Two-electron density-matrix bounds for pyridazine (C₄H₄N₂), (12e, 12o)

The model geometry is planar C2v, with these bond lengths in Å: C1–C2 1.38; C1–C4, C2–C3 1.39; C3–N1, C4–N2 1.32; N1–N2 1.30; C1–H1, C2–H2 1.08; C3–H3, C4–H4 1.08. Angles: C4–C1–C2 117°, H1–C1–C2 122°, H4–C4–C1 122°. H is the Coulomb Hamiltonian of 12 electrons in the 12 natural orbitals of a ¹A₁ CASSCF/cc-pVDZ solution, with 15 inner orbitals (8 a₁, 7 b₂) kept full. This finite model is defined by its integrals in double precision, and its lower bounds say nothing about the continuum.

Orbitals (C2v labels; main atomic weights):
1 (a₁): σ(C1–H1, C2–H2); C1/C2 2p 44%, H1/H2 1s 41%
2 (b₂): σ(C1–H1, C2–H2); H1/H2 1s 46%, C1/C2 2p 38%
3 (a₁): σ(N1–N2); N 2p 88%, N 2s 9%
4 (b₁): π(C–C, C–N, N–N); C1/C2 2p 38%, C3/C4 2p 32%, N 2p 30%
5 (a₂): π(C–C, C–N); C3/C4 2p 64%, N 2p 21%
6 (b₁): π(C1–C2, N1–N2); N 2p 55%, C1/C2 2p 44%
7 (a₂): π*(C1–C2, N1–N2); N 2p 55%, C1/C2 2p 43%
8 (b₁): π*(C–C, C–N); C3/C4 2p 68%, C1/C2 2p 17%
9 (a₂): π*(C–C, C–N, N–N); C1/C2 2p 42%, C3/C4 2p 33%
10 (b₂): σ*(N1–N2); N 2p 66%, N 2s 29%
11 (a₁): σ*(C1–H1, C2–H2); H1/H2 1s 56%, C1/C2 2p 23%
12 (b₂): σ*(C1–H1, C2–H2); H1/H2 1s 53%, C1/C2 2p 27%

The determinant Φ with occupations |222222000000⟩ lies at −262.6685 hartree. E is H's lowest singlet eigenvalue, in millihartree (mEh) from there, and −E will be called the correlation energy. How closely does each positivity condition bound E, and what does it forbid?

Energy bounds are rounded outwards (lower ones down, upper ones up). The gaps and percentages that follow come from the printed numbers, and are rounded down where marked ≥.

⟨H⟩ is linear in the one- and two-electron density matrices (the moments), so its minimum under conditions that every state obeys is a lower bound, here certified in interval arithmetic. The minimizing moments are called the optimum. With annihilators a, occupations n = a†a and their total N, ⟨B†B⟩ ≥ 0 for any linear combination B of monomials aa (D), a†a† (Q) or a†a (G). For aaa (T1) or a†aa (T2), the three-electron terms cancel in ⟨B†B + BB†⟩ ≥ 0. The moments are spin-invariant, and obey the sum rules ⟨X(N − 12)⟩ = ⟨XS_z⟩ = 0 for X = 1 or a†a. So the 12 electrons form 21 singlet and 45 triplet pairs, as do the 12 holes. The 1,428 distinct moments fill blocks of these sizes.
operators | A₁ | A₂ | B₁ | B₂
D, Q, spin 0 | 24 | 18 | 18 | 18
D, Q, spin 1 | 12 | 18 | 18 | 18
G, spin 0 | 36 | 36 | 36 | 36
G, spin 1 | 36 | 36 | 36 | 36
T1, spin 1/2 | 143 | 143 | 143 | 143
T1, spin 3/2 | 55 | 55 | 55 | 55
T2, spin 1/2 | 432 | 432 | 432 | 432
T2, spin 3/2 | 198 | 198 | 198 | 198

H couples Φ by V = 114 mEh to a function with occupations |222211110000⟩ that lies Δ = 741 above it, so those two alone reach about Δ/2 − √(V² + Δ²/4) = −17. Full CI (56,928 ¹A₁ functions) gives a state Ψ with the leading weights |222222000000⟩ 0.861, |222211110000⟩ 0.029, |222202020000⟩ 0.019, |222220200000⟩ 0.017, |222121101000⟩ 0.012, |222112011000⟩ 0.011 and occupations 1.982, 1.980, 1.976, 1.959, 1.907, 1.902, 0.101, 0.093, 0.038, 0.024, 0.019, 0.018. Ψ proves E ≤ −156.917 and is numerically exact, so a lower bound's gap to that is its own slack. Among cheaper upper bounds, CISD (191 functions) gives −141.7, CISDT (1,511 functions) gives −143.4 and CISDTQ (7,162 functions) gives −156.23.

In the ladder, Pauli caps each spin orbital at one electron. An eigenvalue is the least value of a condition's mean square over B with coefficients of norm 1, and the last column has those below −10⁻⁵ of the next two conditions, at each optimum.
conditions | E ≥ | gap | gap over −E | seconds | eigenvalues
D | −11293 | 11136.083 | 7097% | 1.2 | Q −4.9, G −30
D+Pauli | −8124 | 7967.083 | 5077% | 1.4 | Q −1.0, G −9.9
DQ | −3792 | 3635.083 | 2317% | 1.2 | G −5.0, T1 −0.50
DG | −190.5 | 33.583 | 21% | 1.8 | Q −0.049, T1 −0.052
DQG | −184.1 | 27.183 | 17% | 1.9 | T1 −0.016, T2 −0.027
DQG+T1 | −165.46 | 8.543 | 5.4% | 6.0 | T2 −0.0040
DQG+T2 | −158.283 | 1.366 | 0.87% | 49 | T1 −0.00009
DQG+T1+T2 | −158.276 | 1.359 | 0.87% | 42 | –

D alone lets orbital 3 [σ(N1–N2)] hold 5.94 electrons, and Pauli closes 28% of the D gap.

The D+Pauli optimum violates Q, for example on orbital 3 [σ(N1–N2)]. For B = a†₃↑a†₃↓, B†B = (1−n₃↑)(1−n₃↓) = 1 − n₃↑ − n₃↓ + n₃↑n₃↓ has the mean 0.007 in Ψ, but −1.000 in that optimum. In all, Q closes 54% of the D+Pauli gap. Imposing this inequality alone gives E ≥ −7539, or 14% of the gain from Q.

The DQ optimum violates G, for example on orbitals 6 [π(C1–C2, N1–N2)] and 7 [π*(C1–C2, N1–N2)]. For B = a†₆↑a₇↑, B†B = (1−n₆↑)n₇↑ = n₇↑ − n₆↑n₇↑ has the mean 0.031 in Ψ, but −1.945 in that optimum. In all, G closes 99.3% of the DQ gap. Imposing this inequality alone gains next to nothing. All of G on these 2 orbitals gains next to nothing.

The DG optimum violates Q, for example on orbitals 3 [σ(N1–N2)], 5 [π(C–C, C–N)] and 8 [π*(C–C, C–N)]. Take B₁ = a†₈↑a†₈↓, B₂ = a†₅↑a†₅↓ and B₃ = a†₃↑a†₃↓.
rounded mean of | Ψ | DG
B₁†B₁ = (1−n₈↑)(1−n₈↓) = 1 − n₈↑ − n₈↓ + n₈↑n₈↓ | 0.932 | 0.934
B₂†B₂ = (1−n₅↑)(1−n₅↓) = 1 − n₅↑ − n₅↓ + n₅↑n₅↓ | 0.025 | 0.026
B₃†B₃ = (1−n₃↑)(1−n₃↓) = 1 − n₃↑ − n₃↓ + n₃↑n₃↓ | 0.007 | 0.008
B₁†B₂ = a₈↓a₈↑a†₅↑a†₅↓ = a†₅↑a†₅↓a₈↓a₈↑ | −0.140 | −0.146
B₁†B₃ = a₈↓a₈↑a†₃↑a†₃↓ = a†₃↑a†₃↓a₈↓a₈↑ | −0.004 | −0.076
B₂†B₃ = a₅↓a₅↑a†₃↑a†₃↓ = a†₃↑a†₃↓a₅↓a₅↑ | 0.001 | −0.009
For B = B₁ + 3B₂ + 3B₃, the last column gives ⟨B†B⟩ = 0.934 + 9×0.026 + 9×0.008 − 6×0.146 − 6×0.076 − 18×0.009 = −0.254, against 0.374 in Ψ. In all, Q closes 19% of the DG gap. Imposing this 3×3 block alone gains next to nothing. All of Q on these 3 orbitals gains next to nothing.

The DQG optimum violates T1, for example on orbitals 5 [π(C–C, C–N)], 6 [π(C1–C2, N1–N2)], 7 [π*(C1–C2, N1–N2)], 8 [π*(C–C, C–N)] and 9 [π*(C–C, C–N, N–N)]. Take B₁ = a₉↑a₈↑a₇↑ and B₂ = a₉↑a₆↑a₅↑ (braces are anticommutators).
rounded mean of | Ψ | DQG
{B₁†, B₁} = n₇↑n₈↑n₉↑ + (1−n₇↑)(1−n₈↑)(1−n₉↑) = 1 − n₇↑ − n₈↑ − n₉↑ + n₇↑n₈↑ + n₇↑n₉↑ + n₈↑n₉↑ | 0.894 | 0.909
{B₂†, B₂} = n₅↑n₆↑n₉↑ + (1−n₅↑)(1−n₆↑)(1−n₉↑) | 0.013 | 0.004
{B₁†, B₂} = [n₉↑ + (1−n₉↑)]a†₇↑a†₈↑a₆↑a₅↑ = a†₇↑a†₈↑a₆↑a₅↑ | 0.073 | 0.094
In the last column the cross term's size exceeds the Cauchy–Schwarz limit √(0.909×0.004) = 0.060. For B = B₁ − 7B₂, ⟨B†B + BB†⟩ = 0.909 + 49×0.004 − 14×0.094 = −0.211, against 0.509 in Ψ. In all, T1 closes 69% of the DQG gap. Imposing this 2×2 block alone gains next to nothing. All of T1 on these 5 orbitals gives E ≥ −182.6, or 8.0% of the gain from T1.

The DQG optimum violates T2, for example on orbitals 6 [π(C1–C2, N1–N2)], 8 [π*(C–C, C–N)] and 9 [π*(C–C, C–N, N–N)]. For B = a†₈↓a₉↑a₆↑, {B†, B} = n₆↑(1−n₈↓)n₉↑ + (1−n₆↑)n₈↓(1−n₉↑) = n₈↓ − n₆↑n₈↓ + n₆↑n₉↑ − n₈↓n₉↑ has the mean 0.009 in Ψ, but −0.005 in that optimum. In all, T2 closes 95% of the DQG gap. Imposing this inequality alone gains next to nothing. All of T2 on these 3 orbitals gives E ≥ −183.9, or 0.8% of the gain from T2.

The DQG+T1 optimum violates T2, for example on orbitals 2 [σ(C1–H1, C2–H2)], 3 [σ(N1–N2)] and 10 [σ*(N1–N2)]. For B = a†₂↓a₁₀↑a₃↑, {B†, B} = (1−n₂↓)n₃↑n₁₀↑ + n₂↓(1−n₃↑)(1−n₁₀↑) = n₂↓ − n₂↓n₃↑ − n₂↓n₁₀↑ + n₃↑n₁₀↑ has the mean 0.0006 in Ψ, but −0.0004 in that optimum. In all, T2 closes 84% of the DQG+T1 gap. Imposing this inequality alone gains next to nothing. All of T2 on these 3 orbitals gains next to nothing.

The optima's moments, here and above, are uncertified. In this selection, n with no arrow counts both spins, and S is an orbital's spin.
rounded mean of | Ψ | DQG+T1+T2 | DQG+T1 | DQG | DQ
n₁ | 1.982 | 1.982 | 1.981 | 1.980 | 1.000
n₂ | 1.980 | 1.980 | 1.977 | 1.978 | 1.000
n₃ | 1.976 | 1.975 | 1.973 | 1.971 | 1.000
n₄ | 1.959 | 1.958 | 1.958 | 1.948 | 1.000
n₅ | 1.907 | 1.904 | 1.898 | 1.890 | 1.000
n₆ | 1.902 | 1.900 | 1.895 | 1.891 | 1.000
n₇ | 0.101 | 0.104 | 0.112 | 0.112 | 1.000
n₈ | 0.093 | 0.096 | 0.103 | 0.109 | 1.000
n₉ | 0.038 | 0.039 | 0.038 | 0.050 | 1.000
n₁₀ | 0.024 | 0.025 | 0.026 | 0.029 | 1.000
n₁₁ | 0.019 | 0.019 | 0.020 | 0.021 | 1.000
n₁₂ | 0.018 | 0.018 | 0.019 | 0.021 | 1.000
a†₈↑a†₈↓a₅↓a₅↑ | −0.141 | −0.141 | −0.142 | −0.142 | 0.000
a†₇↑a†₇↓a₆↓a₆↑ | −0.134 | −0.133 | −0.134 | −0.126 | 0.000
a†₁₀↑a†₁₀↓a₃↓a₃↑ | −0.080 | −0.081 | −0.081 | −0.084 | 0.000
S₆·S₈ | −0.021 | −0.022 | −0.025 | −0.028 | 0.000
S₅·S₇ | −0.021 | −0.022 | −0.025 | −0.027 | 0.000

So −158.276 ≤ E ≤ −156.917. CISD provably holds at least 141.7/184.1 ≥ 76.9% of the correlation energy by DQG, and 141.7/158.276 ≥ 89.5% by DQG+T1+T2.